Young-diagram inequalities for the SU(4) triangular tube

For each n ∈ ℤ, the sites aₙ, bₙ and cₙ have four states (colours), P swaps two sites, and

H = Σₙ [2 [P(aₙ, aₙ₊₁) + P(bₙ, bₙ₊₁) + P(cₙ, cₙ₊₁)] + P(aₙ, bₙ) + P(bₙ, cₙ) + P(aₙ, cₙ)].

Bound the ground-state energy per cell, e, in exact rationals.

Bounds are rounded outwards (lower ones down, upper ones up), but values after ≈ are rounded to the nearest. The gap and percentages come from the printed bounds.

Averaged over n, let x = ⟨P(aₙ, aₙ₊₁) + P(bₙ, bₙ₊₁) + P(cₙ, cₙ₊₁)⟩/3 and y = ⟨P(aₙ, bₙ) + P(aₙ, cₙ) + P(bₙ, cₙ)⟩/3, so that e = 6x + 3y. A block here is two groups of sites, with one coupling inside each and one between them. The sum P(A) of all swaps in a group equals Σ(column − row) over the boxes of its Young diagram, which has at most four rows and is written by row lengths. The swaps across are P(A; B) = P(A ∪ B) − P(A) − P(B), and α⊗β → γ gives the diagrams of A, B and A ∪ B. A block's lowest level, averaged over its images under the lattice's symmetries, is a linear inequality on the means, and a linear program combines these.

Single bonds give x ≥ −1 and y ≥ −1, so e ≥ −6 − 3 = −9. Such blocks of three or four gain nothing in x and y alone.

Blocks of five sites:
- P(a₁, b₂, c₂, a₃; a₂) is least for [211]⊗[1] → [2111], at −5 + 2 = −3, so x + y ≥ −3/2 (the last optimum had −2).
Then e = 3x + 3(x + y) ≥ −3 − 9/2 = −15/2 = −7.5. An optimal point is x = −1, y = −1/2. Such blocks of six gain nothing in x and y alone.

Bring in the uncoupled p = ⟨P(aₙ, bₙ₊₁) + P(aₙ, cₙ₊₁) + P(bₙ, aₙ₊₁) + P(bₙ, cₙ₊₁) + P(cₙ, aₙ₊₁) + P(cₙ, bₙ₊₁)⟩/6 and q = ⟨P(aₙ, aₙ₊₂) + P(bₙ, bₙ₊₂) + P(cₙ, cₙ₊₂)⟩/3, which must cancel in the end:
- P(a₁, b₁, c₁, a₂, b₂, c₂) is least in [2211], at −1 − 2 − 3 + 1 = −5, so x + 2y + 2p ≥ −5/3.
- 3P(a₁, b₂, a₃; a₂) − P(a₁, b₂, a₃) is least for [111]⊗[1] → [1111], at 3(−6 + 3) − (−3) = −6, tied with [21]⊗[1] → [211] and [3]⊗[1] → [31], so 6x + 3y − 2p − q ≥ −6.
- 2P(b₁, a₂, a₃; a₁, b₂) − P(a₁, b₂) is least for [111]⊗[2] → [2111], at 2(−5 + 3 − 1) − 1 = −7, tied with [21]⊗[11] → [2111] and [21]⊗[2] → [221], so 4x + 4y + p + 2q ≥ −7.
- 2P(a₁, a₃; a₂) − P(a₁, a₃) is least for [11]⊗[1] → [111], at 2(−3 + 1) − (−1) = −3, tied with [2]⊗[1] → [21], so 4x − q ≥ −3.
Then e = (12/97)(x + 2y + 2p) + (33/97)(6x + 3y − 2p − q) + (42/97)(4x + 4y + p + 2q) + (51/97)(4x − q) ≥ −20/97 − 198/97 − 294/97 − 153/97 = −665/97 ≈ −6.8557. An optimal point is x = −281/291, y = −103/291, p = 1/291, q = −251/291.

All two-group blocks of up to six among seven consecutive sites (ordered a₁, b₁, c₁, a₂, …), with 5 unknowns, give e ≥ −281/41 ≈ −6.8537 from 5 inequalities, a separate certificate that is not printed. The uncoupled p and q were picked with hindsight, by trying subsets of the means in this program's certificate.

From above, take products of antisymmetrized blocks. A swap is −1 inside one, and between blocks its mean is the chance of equal colours. Periods of 1, 2, 3 and 4 cells were searched.
- Single sites, repeated every two cells: give colour 1 to a₁, b₂, colour 2 to b₁, a₂, colour 3 to c₁ and colour 4 to c₂. Then x = 0 and y = 0, so e ≤ 0.
- Pairs, repeated every four cells: antisymmetrize a₁a₂ in colours {1, 2}, b₁b₂ in colours {3, 4}, c₁c₂ in colours {1, 2}, a₃a₄ in colours {3, 4}, b₃b₄ in colours {1, 2} and c₃c₄ in colours {3, 4}. Then x = (−6×1 + 6×0)/12 = −1/2 and y = (8×0 + 4×1/2)/12 = 1/6, so e ≤ −5/2 = −2.5.
- Up to four sites, repeated every four cells: antisymmetrize a₁a₂ in colours {1, 2}, b₁c₁b₂c₂ in a singlet, a₃a₄ in colours {3, 4} and b₃c₃b₄c₄ in a singlet. Then x = (−6×1 + 2×0 + 4×1/4)/12 = −5/12 and y = (8×1/4 − 4×1)/12 = −1/6, so e ≤ −3.

Numerically, weighted clusters of 8 sites certify e ≥ −6.311 (0.8 s for the best cluster tried), and a matrix-product state of bond dimension 32 certifies e ≤ −4.213 (25 s). The gap between the rational bounds −281/41 (from all two-group blocks) and −3 is 3.85, about 60% of the best upper bound's depth below the infinite-temperature energy of 2.25.

The matrix-product state has x = −0.552, y = −0.301, p = 0.209 and q = 0.036 (uncertified).

With coupling J on the y bonds, e = 6x + 3Jy. Leaving out the uncoupled pairs, the inequalities above give:

J | optimal x, y | e ≥
0 to 2 | −1, −1/2 | −6 − (3/2)J
2 to 8 | −1/2, −1 | −3 − 3J